Bounds on the spin states of a square-planar d⁴ complex

The cluster has seven orbitals and eight electrons, with model parameters in eV:
- ion A: orbitals xz, yz, xy, z² and x²−y² at ε = −4.4, with x²−y² raised by 0.5; U = 4, J = 0.8
- ligand L: orbitals z² and x²−y² at ε = 0; no interaction
Each atom has Σ εᵢnᵢ + U Σ nᵢ↑nᵢ↓, plus Kanamori's (U − 5J/2)nᵢnⱼ − 2J Sᵢ·Sⱼ + J(c†ᵢ↑c†ᵢ↓cⱼ↓cⱼ↑ + h.c.) for each pair of its orbitals. The hopping −t Σσ (c†ᵢσ cⱼσ + h.c.) has t = 1.5 for A(z²)–L(z²); t = 2.55 for A(x²−y²)–L(x²−y²). Ligand orbitals are named after the d orbitals whose symmetry they share.

E(S) is this finite model's lowest energy with total spin S, measured from −8 eV, the rounded minimum without hopping. Which spin is lowest, and how much of the Hilbert space does a proof need?

Bounds are rounded outwards (lower ones down, upper ones up, after a tiny safety margin that can shift even round values). Unless stated otherwise, differences and percentages come from the printed numbers.

Write n(s) for an atom with n electrons and spin s. The atomic multiplets used below are
- A: 4(2) at −8; 4(1) at −4.8, −4.236 and −1.964; 5(5/2) at −5.5; 5(3/2) at −1.643, −1.5, 0.1 and 0.243; 5(1/2) at 0.757 and 0.9; 6(2) at 3.7 and 4.2
- L: 0 for any filling

Sort the states of spin S into classes by the multiplet on each atom. If a state's parts have lengths xₖ, then ⟨H⟩ ≥ Σ fₖxₖ² − 2Σ τₖₗxₖxₗ, where fₖ is class k's atomic energy and τₖₗ, for l < k, is the norm of the hopping between two classes. So this comparison matrix's lowest eigenvalue bounds E(S) from below. H also conserves the parity of the electron count in each of {A(z²), L(z²)}, {A(x²−y²), L(x²−y²)}, A(xz), A(yz) and A(xy), so each parity sector can have its own matrix, and E(S) is at least the least of their bounds. Numerically a lowest state lies in (even, even, even, odd, odd) for S = 1, (odd, even, odd, odd, odd) for S = 2 and (even, odd, odd, odd, odd) for S = 3. There the matrix has 23 classes for S = 1, 10 classes for S = 2 and two classes for S = 3, of which the table lists the main ones.

class | A L | f | τ to earlier rows, S = 1 | τ to earlier rows, S = 2 | τ to earlier rows, S = 3 | x² at the bound, S = 2 | true weight
1 | 4(2) 4(0) | 0 | no such state | – | no such state | 0.604 | 0.627
2 | 5(5/2) 3(1/2) | 2.5 | no such state | 2.79 to 1 | – | 0.260 | 0.264
3 | 4(1) 4(0) | 3.2 | – | no such state | no such state | – | –
4 | 4(1) 4(0) | 3.764 | – | no such state | no such state | – | –
5 | 4(1) 4(0) | 6.036 | – | no such state | no such state | – | –
6 | 5(3/2) 3(1/2) | 6.357 | 1.07 to 3, 1.36 to 4, 0.104 to 5 | 1.31 to 1 | no such state | 0.026 | 0.022
7 | 5(3/2) 3(1/2) | 6.5 | 2.94 to 3 | 2.28 to 1 | no such state | 0.063 | 0.055
8 | 5(3/2) 3(1/2) | 8.1 | 2.17 to 4, 1.99 to 5 | no such state | no such state | – | –
9 | 5(3/2) 3(1/2) | 8.243 | 0.594 to 3, 0.585 to 4, 1.52 to 5 | 0.727 to 1 | no such state | 0.008 | 0.004
10 | 5(1/2) 3(1/2) | 8.757 | 0.757 to 3, 0.960 to 4, 0.0736 to 5 | no such state | no such state | – | –
11 | 5(1/2) 3(1/2) | 8.9 | 2.08 to 3 | no such state | no such state | – | –
12 | 6(2) 2(1) | 11.7 | 2.49 to 6, 1.19 to 7, 1.19 to 8, 1.38 to 9 | 0.949 to 2, 1.93 to 6, 1.16 to 7, 1.07 to 9 | no such state | 0.007 | 0.004
13 | 6(2) 2(0) | 12.2 | no such state | 2.79 to 2, 0.727 to 6, 2.28 to 7, 1.31 to 9 | no such state | 0.022 | 0.018
14 | 6(2) 2(1) | 12.2 | no such state | no such state | 2.55 to 2 | – | –
the rest | … | … | … | … | … | 0.010 | 0.006

With their entries unrounded, the whole matrices' lowest eigenvalues are at least −0.252, −2.926 and 1.870. Next, keep all states below a cut in f. Alone they give an upper bound. Keeping their coupling to the rest, whose own block is replaced by floors from its comparison matrix, gives a lower bound. For S = 2 the cuts keep 5, 7, 7, 55 and 110 of 140 states. The last row is a verified diagonalization, and the others took 1.6 s in all.

method | E(1) | E(2) | E(3)
classes by charge alone | ≥ −0.559 | ≥ −3.376 | ≥ 1.840
classes by multiplet | ≥ −2.964 | ≥ −4.074 | ≥ 1.659
classes by multiplet and parity | ≥ −0.292 | ≥ −2.926 | ≥ 1.870
cut at 1 eV | ≥ −0.292 | [−2.926, 0.001] | ≥ 1.870
cut at 3 eV | ≥ −0.292 | [−2.926, −1.810] | [1.870, 2.501]
cut at 6 eV | [−0.292, 3.201] | [−2.926, −1.810] | [1.870, 2.501]
cut at 10 eV | [−0.185, 0.768] | [−2.827, −2.416] | [1.870, 2.501]
cut at 16 eV | [0.205, 0.272] | [−2.792, −2.780] | [1.870, 1.871]
all states | [0.2078, 0.2079] | [−2.7913, −2.7912] | [1.8704, 1.8705]

For S = 2 the multiplet bound in the sector shown misses the last row's upper end by 0.1348 eV, or 4.8% of |E(2)|, which measures the gain from hopping. Making the true state's couplings between classes all negative accounts for 11% of the unrounded slack; that part is interference around loops of classes. Finer classes needn't help: for S = 1, 2 and 3, splitting the charge classes by multiplet lowers the bound. The ground state is a quintet, as the same diagonalization puts the spins not shown at or above 1.88 eV, and the triplet is 2999.0 to 2999.2 meV higher. Given its upper bound, the rows down to classes by charge alone already exclude the other spins shown.

With every hopping scaled, the bound by multiplet and parity and a numerical eigenvector give these brackets.

factor | E(1) | E(2) | E(3) | width/|E(2)|
0.25 | [2.930, 2.957] | [−0.2529, −0.2515] | [2.45828, 2.45829] | 0.56%
0.5 | [2.184, 2.310] | [−0.909, −0.892] | [2.33520, 2.33521] | 1.9%
1.5 | [−3.801, −2.548] | [−5.514, −5.131] | [1.17317, 1.17318] | 7.5%
2 | [−7.865, −5.691] | [−8.451, −7.731] | [0.31206, 0.31207] | 9.3%